Is there a complete gap above band 1 of an oblique lattice with plane group p2?

An atom in the infinite continuum has H = −∇² + V with

V = −0.6 cos x + 0.6 cos(x + y).

The coordinates are the phases bᵢ·r of the cell's reciprocal basis, so ∇² = ∂x² + 0.5∂x∂y + 1.25∂y², with energies in units of ħ²b₁²/2m. Reciprocal vectors G = (h, j) have integer entries, and |G|² = h² + 0.5hj + 1.25j². Bound Δ = min E₂(k) − max E₁(k), over the whole Brillouin zone of the primitive cell. Γ is the point k = 0.

Bounds are rounded outwards (lower ones down, upper ones up), and squared distances are rounded up. Percentages and bounds on Δ come from the printed numbers, unless marked “before rounding” or “by slope”.

Term by term, V ≥ v = −(0.6×1 + 0.6×1) = −1.2. Treated as separate oscillators (uncertified), the wells give Δ ≈ 0.65.

well at (in units of π) | per primitive cell | V | curvatures κ | quanta √(2κ) | lowest level
(0, 1) | 1 | −1.20 | 0.210, 2.04 | 0.648, 2.02 | 0.13

Symmetry and time reversal leave 1/2 of the zone, a polygon with corners (5/38, −10/19), (−5/38, 10/19), (23/38, −8/19), (15/38, 8/19) and (15/38, −11/19), where |k|² ≤ 35/76. Plane waves up to a cutoff give upper bounds. On the rest H(k) ≥ d(G) = (|G| − |k|max)² − 1.2. If every d exceeds 0.8, subtracting Σ V|G⟩⟨G|V/(d − 0.8) over them (Schur) gives a lower matrix, whose levels below 0.8 are lower bounds at every k. Where a coarse search puts the edges, the two matrices give:

G² up to | waves | least d | E₁ at (1/2, −1/2) | E₂ at (0, 1/2)
4 | 11 | (√4.25 − 0.679)² − 1.2 ≈ 0.7 | ≤ 0.031, no lower bound | ≤ 0.194, no lower bound
7 | 23 | (√8.75 − 0.679)² − 1.2 ≈ 4.0 | [0.0056, 0.0073] | [0.17786, 0.17808]
17 | 51 | (√18.25 − 0.679)² − 1.2 ≈ 11.7 | [0.006514, 0.006522] | [0.177964, 0.177985]

With 51 waves, the symmetry points and corners show that Δ ≤ 0.178 − 0.006 = 0.172:

k | levels for V = 0 | E₁ | E₂
Γ | 0, 1 (×2) | [−0.231, −0.230] | [0.711, 0.712]
(1/2, 0) | 1/4 (×2) | [−0.169, −0.168] | [0.399, 0.400]
(0, 1/2) | 5/16 (×2) | [−0.032, −0.031] | [0.177, 0.178]
(1/2, −1/2) | 7/16 (×2) | [0.006, 0.007] | [0.225, 0.226]
(5/38, −10/19) | 0.33 (×2) | [−0.028, −0.027] | [0.188, 0.189]
(23/38, −8/19) | 0.46 (×3) | [−0.016, −0.015] | [0.250, 0.251]

In between, use that H(k) − |k|² is affine in k. Cut the domain into six cells and freeze the lowest state of each centre. Its energy is at least E₁ and convex in k, so the corners prove E₁ ≤ 0.111:

corners | top Ritz value there
(0, 0), (−5/38, 10/19), (15/38, 8/19) | −0.179, 0.067, 0.111
(5/38, −10/19), (0, 0), (5/19, −1/19) | 0.082, −0.221, −0.178
(5/38, −10/19), (23/38, −8/19), (5/19, −1/19) | 0.097, 0.083, −0.170
(5/38, −10/19), (23/38, −8/19), (15/38, −11/19) | 0.042, 0.091, 0.011
(5/19, −1/19), (0, 0), (15/38, 8/19) | −0.194, −0.184, 0.102
(5/19, −1/19), (23/38, −8/19), (15/38, 8/19) | −0.161, 0.054, 0.054

For E₂, cut the domain afresh, and in each cell add to the lower matrix a large multiple of the projector on the centre's lowest state. That has rank one, so the least eigenvalue μ is still at most E₂. For any point c, μ − |k − c|² is concave in k, so its least value at the corners bounds the whole cell. With rounded entries this gives E₂ ≥ −0.003:

corners | μ there | c | squared distance to c | least difference
(0, 0), (−5/38, 10/19), (15/38, 8/19) | 0.711, 0.105, 0.247 | (−0.01, 0.5) | 0.311, 0.015, 0.156 | 0.090
(5/38, −10/19), (0, 0), (5/19, −1/19) | 0.094, 0.704, 0.503 | (5/38, −10/19) | 0, 0.329, 0.329 | 0.094
(5/38, −10/19), (23/38, −8/19), (5/19, −1/19) | 0.128, 0.216, 0.502 | (0.29, −0.49) | 0.030, 0.117, 0.234 | 0.098
(5/38, −10/19), (23/38, −8/19), (15/38, −11/19) | 0.188, 0.245, 0.226 | (0.32, −0.49) | 0.041, 0.098, 0.013 | 0.147
(5/19, −1/19), (0, 0), (15/38, 8/19) | 0.509, 0.697, 0.233 | (0.38, 0.38) | 0.273, 0.398, 0.003 | 0.230
(5/19, −1/19), (23/38, −8/19), (15/38, 8/19) | 0.482, 0.203, 0.218 | (0.5, −0.01) | 0.064, 0.201, 0.221 | −0.003

Conversely, E₁ ≥ 0.006514 at (1/2, −1/2) and E₂ ≤ 0.177985 at (0, 1/2), so Δ ≤ 0.171471. The slack is the distance to that, as a share of its size. Now bisect the worst cell repeatedly, each half keeping its parent's bound if that is better. Here the corner values and distances aren't rounded. For comparison, the last column uses only that √(E + 1.2) has slope at most 1 in k, with at least as many cells.

cells | max E₁ ≤ | min E₂ ≥ | Δ ≥ | slack | time | Δ ≥, by slope
3 + 3 | 0.176 | −0.247 | −0.423 | 347% | 10 ms | −2.700
6 + 6 | 0.111 | 0.000 | −0.111 | 165% | 27 ms | −1.629
24 + 24 | 0.037 | 0.157 | 0.120 | 30% | 0.1 s | −0.589
100 + 100 | 0.00658 | 0.17794 | 0.17136 | 0.065% | 0.5 s | −0.071
400 + 100 | 0.006522 | 0.177945 | 0.171423 | 0.028% | 1.2 s | 0.104

So 0.171423 ≤ Δ ≤ 0.171471, and the gap is complete. Before rounding, the cutoff's uncertainty in the two levels behind the upper bound makes up 58% of this interval. Discarding the cells whose bounds rule them out puts the maximum within 0.0095 of (1/2, −1/2) and the minimum within 0.021 of (0, 1/2), up to symmetry, so the gap is indirect. The oscillator estimate is about 3.8 times the gap.

The same proof at other depths gives:

V scaled by | max E₁ | min E₂ | Δ
0.25 | [0.401, 0.403] | [0.303, 0.304] | [−0.100, −0.097]
0.5 | [0.298, 0.299] | [0.277, 0.278] | [−0.022, −0.020]
0.75 | [0.161, 0.162] | [0.234, 0.236] | [0.072, 0.075]
1 | [0.006514, 0.006522] | [0.177945, 0.177985] | [0.171423, 0.171471]

The gap opens between 0.5 and 0.75 times this depth.